Error bounds on the quadrupole moment Θ_xx of GeH₂⁻

GeH₂⁻ lies in the yz plane, with z pointing from Ge along the bisector of its two equal bonds. It has Ge–H = 1.64 Å and ∠HGeH = 91°. Ĥ is the Coulomb Hamiltonian of 7 electrons (28 more are frozen) in 6 orbitals: 8a₁² 4b₂² 9a₁² 4b₁¹ of Hartree–Fock (ROHF) in aug-cc-pVDZ, and the 2 virtual combinations closest to the STO-3G space. Its rounded integrals define a finite-basis problem, not the continuum one. Energies are in mEh, with totals counted from E(ROHF) = −2076.464 Eh. The spin-averaged Fock levels are 8a₁ −432 (66% on Ge), 4b₂ −208 (65% on H), 9a₁ −111 (76% on Ge), 4b₁ 102, 5b₂ 562 (66% on Ge) and 10a₁ 653 (58% on Ge). Percentages are uncertified weights of orbitals on sets of like atoms and, below, of vectors in excitations i → a of the ROHF determinant (only the largest are listed).

ψ is the lowest of 49 ²B₁ states (in C₂v), and A is the quadrupole moment Θ_xx, ½Σq(3x² − r²) over all charges q, about the centre of nuclear charge (in ea₀²). Operators are projected on these states. Atomic orbitals are the valence STO-3G functions, projected on the active orbitals and Löwdin-orthogonalized. Enclose ⟨A⟩ in ψ from the means E, a and standard deviations σ, Δ of Ĥ, A in trial states φ: Ritz vectors in the Hartree–Fock determinant's Krylov spaces. A sharp floor under the second level may be used. Bounds are rounded outwards. Widths are taken from the printed bounds; other table entries, intermediate steps and diagnostics use unrounded values.

As an exception, ratios quoted in the text come from the printed numbers. Bounds on sin θ and the margin after ± are rounded up, and the worst-case cos θ down.

The one-electron matrix of A has the rounded eigenvalues −6.22, −0.36, 1.07, 1.44, 5.14, 5.33, and the nuclei and frozen electrons add −9.08. Filling the unrounded ones from either end with 4 up spins and 3 down spins gives A₋ = −18.7 ≤ A ≤ A₊ = 15.9. Shell by shell, ROHF gives −9.081 (nuclei and frozen electrons) + 2×1.440 (8a₁) + 2×3.684 (4b₂) + 2×2.322 (9a₁) − 6.216 (4b₁) ≈ −0.41. The determinant's Δ² = 2×2.16² (8a₁ → 10a₁) + 2×1.95² (4b₂ → 5b₂) + 2×1.06² (9a₁ → 10a₁) ≈ 4.38², and its σ² = 175² is 20% 4b₂ 9a₁ → 5b₂ 10a₁, 15% 4b₂² → 5b₂² and 14% 8a₁ 4b₂ → 5b₂ 10a₁. The second ²B₁ level (69% 4b₂ → 5b₂), rounded down, is β = 366. A verified Cholesky factorization of Ĥ − β plus a rank-one term proves that only ψ lies below it (this step needs the whole matrix, and is not timed below).

Write ψ = φ cos θ + χ sin θ, with χ ⊥ φ. Any admixture of levels above β adds to the spread of φ's energy, so (Temple, Eckart) tan θ ≤ σ/(β − E), which for Krylov 2 is 46.57/(366 + 26.7): at worst, sin θ = 0.1178 and cos θ = 0.9930. If B ⪰ 0 has mean b in φ, Cauchy–Schwarz gives ⟨B⟩ ≥ ⟨ψ|B|φ⟩²/b ≥ (b cos θ − Δ sin θ)²/b for a positive bracket (Weinhold). Here a = −0.43 and Δ = 3.924. For B = A + 18.7 the bracket is 18.27×0.9930 − 3.924×0.1178 = 17.68, so ⟨A⟩ ≥ −18.7 + 17.68²/18.27 ≈ −1.6. For B = 15.9 − A the bracket is 16.33×0.9930 − 3.924×0.1178 = 15.75, so ⟨A⟩ ≤ 15.9 − 15.75²/16.33 ≈ 0.8. Without Δ, the bound a ± (A₊ − A₋) sin θ = −0.43 ± 4.08 is 3.4 times as wide.

The same steps for each trial state, with the milliseconds taken to find it, give:
φ | dimension | ms | E | σ | a | Δ | sin θ ≤ | lower | upper
ROHF | 1 | <0.1 | 0.0 | 175 | −0.41 | 4.38 | 0.432 | −7.1 | 5.9
Krylov 2 | 2 | <0.1 | −26.7 | 46.6 | −0.43 | 3.92 | 0.118 | −1.6 | 0.8
Krylov 4 | 4 | 0.2 | −28.3 | 8.08 | −0.50 | 3.93 | 0.0205 | −0.68 | −0.33
Krylov 6 | 6 | 0.2 | −28.4 | 1.96 | −0.534 | 3.92 | 0.00499 | −0.574 | −0.494
Krylov 8 | 8 | 0.3 | −28.4 | 0.290 | −0.529 | 3.92 | 0.000737 | −0.535 | −0.523
Krylov 12 | 12 | 0.3 | −28.4 | 0.00740 | −0.52793 | 3.92 | 1.88×10⁻⁵ | −0.52808 | −0.52778

The ROHF value, −0.406094, is first excluded by Krylov 6, and Krylov 12 proves that correlation in this space lowers ⟨A⟩ by 0.12168 to 0.12199 ea₀². ⟨A⟩ is negative, as Krylov 4 is the first to prove. The width at Krylov 12 is 0.25% of 0.122, the distance from ROHF's −0.406 to the uncertified true −0.528.

Diagonalization (uncertified) gives E₀ = −28.40 and ⟨A⟩ = −0.527946, and locates the slack. For some of the trial states, the table compares the bound on sin θ that an exact E₀ would allow with the true value, and then shows what the error χ is made of and how much it changes ⟨A⟩:
φ | E − E₀ | Eckart's √((E − E₀)/(β − E₀)) | true sin θ | χ | unsigned cosine of χ and (A − a)φ | linear term, sin 2θ ⟨χ, Aφ⟩ | ⟨A⟩ − a
Krylov 2 | 1.7 | 0.066 | 0.044 | 46% doubles | 0.30 | −0.10 | −0.10
Krylov 4 | 0.084 | 0.015 | 0.013 | 90% singles | 0.25 | −0.025 | −0.025
Krylov 6 | 0.0037 | 0.0031 | 0.0022 | 77% singles | 0.32 | 0.0057 | 0.0057
Krylov 8 | 8.3×10⁻⁵ | 0.00046 | 0.00035 | 84% singles | 0.33 | 0.00092 | 0.00092

At Krylov 4, the bound on sin θ is 1.6 times the truth: it allows for an error only 394 above E₀, while the root-mean-square excitation is 636.

With Krylov 12's sin θ ≤ 1.88×10⁻⁵, other observables are bounded too:
observable | range | ROHF | a | Δ | lower | upper
double occupancy of H, n↑n↓ in its atomic 1s orbital, averaged over the 2 such atoms | [0, 1] | 0.3828 | 0.327333 | 0.328 | 0.327320 | 0.327346
electron repulsion, Σ1/r_ij over pairs of the 7 active electrons (in Eh) | [5.85, 7.35] | 6.0811 | 6.038994 | 0.251 | 6.038984 | 6.039004

Varying Ge–H, with new orbitals, Krylov 12 gives:
Ge–H | β − E | σ | sin θ ≤ | range | a | Δ | lower | upper
1.40 Å | 501 | 0.00480 | 9.59×10⁻⁶ | [−17.6, 13.4] | −1.62990 | 3.28 | −1.62997 | −1.62984
1.64 Å | 394 | 0.00740 | 1.88×10⁻⁵ | [−18.7, 15.9] | −0.52793 | 3.92 | −0.52808 | −0.52778
1.90 Å | 297 | 0.0150 | 5.05×10⁻⁵ | [−20.1, 18.6] | 1.31221 | 4.69 | 1.31173 | 1.31269
2.20 Å | 220 | 0.0275 | 0.000126 | [−22.4, 22.1] | 3.9144 | 5.67 | 3.9129 | 3.9158
2.60 Å | 158 | 0.0463 | 0.000293 | [−27, 27.5] | 7.8172 | 7.16 | 7.8129 | 7.8214

So ⟨A⟩ rises at each step from 1.40 Å to 2.60 Å, and it has opposite signs at 1.64 Å and 1.90 Å.